Quenched free energy of a disordered three-leg Ising ladder

Ising spins ± sit on an infinite three-leg ladder. A step adds a row of three, with weight x for each equal pair along a leg, u if its first two spins are equal and v if its last two are. Steps are independently of type A with v = 4 or B with v = 2, with probabilities 3/4 and 1/4, and x = 4 and u = 1 throughout. Bound γ = lim ⟨ln Z⟩/N = −βf per step.

Bounds are rounded outwards (lower ones down, upper ones up), as are the least and greatest ratios below. Gaps come from the printed numbers.

The state is the last row up to reversal of all spins, +++, ++−, +−− or +−+. From the old state (row) to the new (column), the transfer matrices are A = [260 20 80 20; 80 65 80 20; 80 20 260 20; 80 20 80 65] and B = [130 20 40 20; 40 65 40 20; 40 20 130 20; 40 20 40 65].

By Jensen, averaging Z itself bounds γ from above: (3/4)A + (1/4)B = [455 40 140 40; 140 130 140 40; 140 40 455 40; 140 40 140 130]/2 has top eigenvalue (765 + 15√1201)/4 ≈ 321.2079, so γ ≤ 5.7721. Multiplying each type's matrix by some c > 0 only adds ⟨ln c⟩ to γ, but can improve this annealed bound (Morita). Annealing shifts the types' frequencies to 0.847 and 0.153, and c = (4, 7) counters that. It gives [4030 380 1240 380; 1240 1235 1240 380; 1240 380 4030 380; 1240 380 1240 1235]/4, with eigenvalue (6885 + 15√92881)/8 ≈ 1432.0572, and subtracting (3/4) ln 4 + (1/4) ln 7 leaves γ ≤ 5.7407. Such weights on runs of 2, 3 and 4 steps give 5.7404022, 5.7404021 and 5.7404021. From below, ln Z is convex in the entries' logarithms, so each entry may be replaced by its geometric mean: [218.6331 20 67.27171 20; 67.27171 65 67.27171 20; 67.27171 20 218.6331 20; 67.27171 20 67.27171 65] has eigenvalue 309.8406, and γ ≥ 5.7360.

End the product of matrices with the column e = (3, 2, 3, 2), which doesn't change γ. A step M after the k steps W multiplies Z by a weighted mean of the ratios of WMe's components to We's, whatever came earlier. So the mean logarithms of the least and greatest ratio bound γ.
k = 0: Ae = (1100, 650, 1100, 650): 325 to 1100/3; Be = (590, 410, 590, 410): 590/3 to 205. So (3/4) ln 325 + (1/4) ln(590/3) ≤ γ ≤ (3/4) ln(1100/3) + (1/4) ln 205, or 5.658 ≤ γ ≤ 5.760.
k = 1: AAe = (400000, 231250, 400000, 231250): 4625/13 to 4000/11; ABe = (217000, 129250, 217000, 129250): 2170/11 to 2585/13; BAe = (213000, 143250, 213000, 143250): 349.390 to 361.017; BBe = (116700, 82050, 116700, 82050): 197.796 to 8205/41. The unrounded ratios give (9/16) ln(4625/13) + (3/16) ln(2170/11) + (3/16) ln(14325/41) + (1/16) ln(11670/59) ≤ γ ≤ (9/16) ln(4000/11) + (3/16) ln(2585/13) + (3/16) ln(21300/59) + (1/16) ln(8205/41), or 5.723 ≤ γ ≤ 5.745.
k = 2: AAAe = (145250000, 83656250, 145250000, 83656250): 361.756 to 2905/8; AABe = (78950000, 45706250, 78950000, 45706250): 1579/8 to 7313/37; ABAe = (78150000, 46256250, 78150000, 46256250): 357.882 to 360.139; ABBe = (42960000, 25646250, 42960000, 25646250): 197.972 to 198.424; BAAe = (77250000, 51656250, 77250000, 51656250): 360.602 to 362.677; BABe = (42060000, 28346250, 42060000, 28346250): 197.464 to 197.880; BBAe = (41940000, 29216250, 41940000, 29216250): 356.078 to 359.384; BBBe = (23121000, 16310250, 23121000, 16310250): 198.123 to 198.785. The unrounded ratios give 5.7370 ≤ γ ≤ 5.7412.

Gaps are relative to the plain annealed bound's excess over the last row's midpoint, 0.0317.
k | sequences | γ ≥ | γ ≤ | gap | time
2 | 8 | 5.7370 | 5.7412 | 13% | <0.01 s
3 | 16 | 5.73972 | 5.74057 | 2.7% | <0.01 s
4 | 32 | 5.74026 | 5.74044 | 0.57% | <0.01 s
5 | 64 | 5.740374 | 5.740409 | 0.11% | <0.01 s
6 | 128 | 5.7403965 | 5.7404034 | 0.022% | <0.01 s
7 | 256 | 5.7404009 | 5.7404023 | 0.0044% | <0.01 s
8 | 512 | 5.74040181 | 5.74040209 | 0.00088% | <0.01 s

The periodic chain AABA grows at 5.7396 per step, below γ. Long pure stretches, with eigenvalues (425 + 25√145)/2 and (255 + 15√89)/2, give 5.7432, above γ.